A quantum dot of 14 unit cubes in three layers

Layer 1:
· · ·
A B ·
C · ·

Layer 2:
D · ·
E F G
H I J

Layer 3:
· K ·
L M ·
· N ·

Layers are stacked along z, with x to the right and y up the page. Bound the lowest eigenvalue λ of the continuum −∇² in the union of A to N, with ψ = 0 on its surface. How much does λ rise when one cube is removed?

Bounds, including those on each rise, are rounded outwards (lower ones down, upper ones up). Gaps and rises come from the printed bounds.

Enlarging the dot lowers λ, so the enclosing 3×3×3 box gives λ ≥ π²(1/9 + 1/9 + 1/9) ≥ 3.289. The ball of the same volume 14, with a radius just under 1.4952, lies lower too (Faber–Krahn), so λ ≥ π²/1.4952² ≥ 4.414. Along a wall-to-wall chord of length ℓ, the kinetic energy is at least π²/ℓ² per unit probability. Summed over the axis-parallel chords through a point, 1/ℓ² is 1/9 + 1/9 + 1/9 = 1/3 in E; 1/9 + 1/9 + 1/4 = 17/36 in F, H and M; 1/9 + 1/4 + 1/4 = 11/18 in A and I; 1/9 + 1/4 + 1 = 49/36 in B, G, J, L and N; 1/4 + 1/4 + 1 = 3/2 in C; 1/9 + 1 + 1 = 19/9 in D and K. So λ ≥ π²/3 ≥ 3.289.

A plane section, which costs at least its own lowest level (certified separately), can replace two of the chords. Each cube then pays for its section and for the chord normal to it.

normal | sections and their lower bounds | a cheapest cube | λ ≥
x | ACDEHL 4.31; BFIKMN 4.47; GJ 12.33 | E: 4.31 + π²/9 | 5.40
y | ABEFGLM 3.26; CHIJN 7.68; D, K 19.73 | E: 3.26 + π²/9 | 4.35
z | DEFGHIJ 3.47; KLMN 8.10; ABC 9.58 | E: 3.47 + π²/9 | 4.56

The inscribed 2×1×3 box ABEFLM gives λ ≤ 49π²/36 ≤ 13.44. A better trial state mixes the normalized ground states of four boxes, each extended by zero: u₁ on ABEFLM (2×1×3, level 13.44), u₂ on EFGHIJ (3×2×1, level 13.44), u₃ on ACEH (1×2×2, level 14.81) and u₄ on FIMN (1×2×2, level 14.81). Where they overlap, (∫uᵢuⱼ, ∫∇uᵢ·∇uⱼ) is (0.348, 1.63) for u₁u₂; (0.291, 1.77) for u₁u₃ and u₁u₄; (0.214, 1.30) for u₂u₃; (0.429, 2.60) for u₂u₄. These are rounded to the safe side, and ψ = 5u₁ + 5u₂ + 2u₃ + 3u₄ has ∫ψ² ≥ 112.1 and ∫|∇ψ|² ≤ 1138.53, so λ ≤ 10.16.

Hersch's method gives each shared face its own number p, and adds p∫ψ² over that face to the energy on one side and −p∫ψ² on the other, which changes nothing in total. Each cube then separates into intervals with these Robin coefficients at their ends (∞ at walls), and λ is at least the lowest cube's level. The table gives each interval's two coefficients and its ground state, with rounded constants and coordinates measured within the cube, and adds up the exact levels, each rounded down.

cube | x ends: ground state | y | z | level ≥
A | (∞, 0.6): sin(1.88x) | (1, ∞): sin(2.03(1−y)) | (∞, −1.1): sinh(0.553z) | 3.53 + 4.11 − 0.31 = 7.33
B | (−0.6, ∞): sin(1.05(1−x)) | (∞, ∞): sin(πy) | (∞, −2): sinh(1.92z) | 1.10 + 9.86 − 3.67 = 7.29
C | (∞, ∞): sin(πx) | (∞, −1): y | (∞, −1.7): sinh(1.55z) | 9.86 − 2.42 = 7.44
D | (∞, ∞): sin(πx) | (−3.5, ∞): sinh(3.49(1−y)) | (∞, ∞): sin(πz) | 9.86 − 12.21 + 9.86 = 7.51
E | (∞, 0): sin(πx/2) | (0.8, 3.5): sin(1.60(1−y) + 0.43) | (1.1, 1.6): cos(1.47z − 0.64) | 2.46 + 2.57 + 2.16 = 7.19
F | (0, 2.4): cos(1.13x) | (0.8, ∞): sin(1.96(1−y)) | (2, 0.9): cos(1.48z − 0.93) | 1.27 + 3.83 + 2.19 = 7.29
G | (−2.4, ∞): sinh(2.36(1−x)) | (0.4, ∞): sin(1.79(1−y)) | (∞, ∞): sin(πz) | −5.56 + 3.20 + 9.86 = 7.50
H | (∞, −0.3): sin(1.35x) | (∞, −0.8): sin(0.759y) | (1.7, ∞): sin(2.22(1−z)) | 1.82 + 0.57 + 4.94 = 7.33
I | (0.3, 2.1): sin(1.26(1−x) + 0.54) | (∞, −0.8): sin(0.759y) | (∞, 1.9): sin(2.27z) | 1.59 + 0.57 + 5.14 = 7.30
J | (−2.1, ∞): sinh(2.03(1−x)) | (∞, −0.4): sin(1.26y) | (∞, ∞): sin(πz) | −4.12 + 1.59 + 9.86 = 7.33
K | (∞, ∞): sin(πx) | (−3.5, ∞): sinh(3.49(1−y)) | (∞, ∞): sin(πz) | 9.86 − 12.21 + 9.86 = 7.51
L | (∞, −1.2): sinh(0.790x) | (∞, ∞): sin(πy) | (−1.6, ∞): sinh(1.43(1−z)) | −0.63 + 9.86 − 2.04 = 7.19
M | (1.2, ∞): sin(2.09(1−x)) | (0.8, 3.5): sin(1.60(1−y) + 0.43) | (−0.9, ∞): sin(0.542(1−z)) | 4.37 + 2.57 + 0.29 = 7.23
N | (∞, ∞): sin(πx) | (∞, −0.8): sin(0.759y) | (−1.9, ∞): sinh(1.80(1−z)) | 9.86 + 0.57 − 3.24 = 7.19

Hence λ ≥ 7.19, set by E, L and N, which beats the planes' 5.40. Subdividing tightens this. Each row below uses the optimal p on its grid for the lower bound, and Rayleigh–Ritz with piecewise triquadratic functions for the upper one. Graded parts grow as 1:3:5 from both ends.

parts per side | numbers p | functions | lower | upper | gap/upper | time
1 | 19 | 39 | 7.28 | 8.70 | 16% | 8 ms
2 equal | 244 | 567 | 7.56 | 8.47 | 11% | 40 ms
4 equal | 2320 | 5775 | 7.91 | 8.37 | 5.5% | 0.4 s
4 graded | 2320 | 5775 | 8.03 | 8.34 | 3.7% | 0.4 s
6 graded | 8244 | 20999 | 8.15 | 8.32 | 2.0% | 5.2 s

Removing a cube can only raise λ. The same method encloses the new level, here for seven of the cubes, favouring the well-occupied ones, beside the (uncertified) probability that each held before. Rises are measured from [8.15, 8.32].

removed | probability | lower | upper | rise
A | 4.6% | 8.78 | 9.10 | 5.5% to 12%
E, which cuts off D | 23% | 10.75 | 11.10 | 29% to 37%
F | 31% | 12.80 | 13.11 | 53% to 61%
G | 1.4% | 8.41 | 8.72 | 1.0% to 7.0%
I | 14% | 10.36 | 10.67 | 24% to 31%
M, which cuts off K | 8.1% | 9.32 | 9.64 | 12% to 19%
N | 2.7% | 8.77 | 9.06 | 5.4% to 12%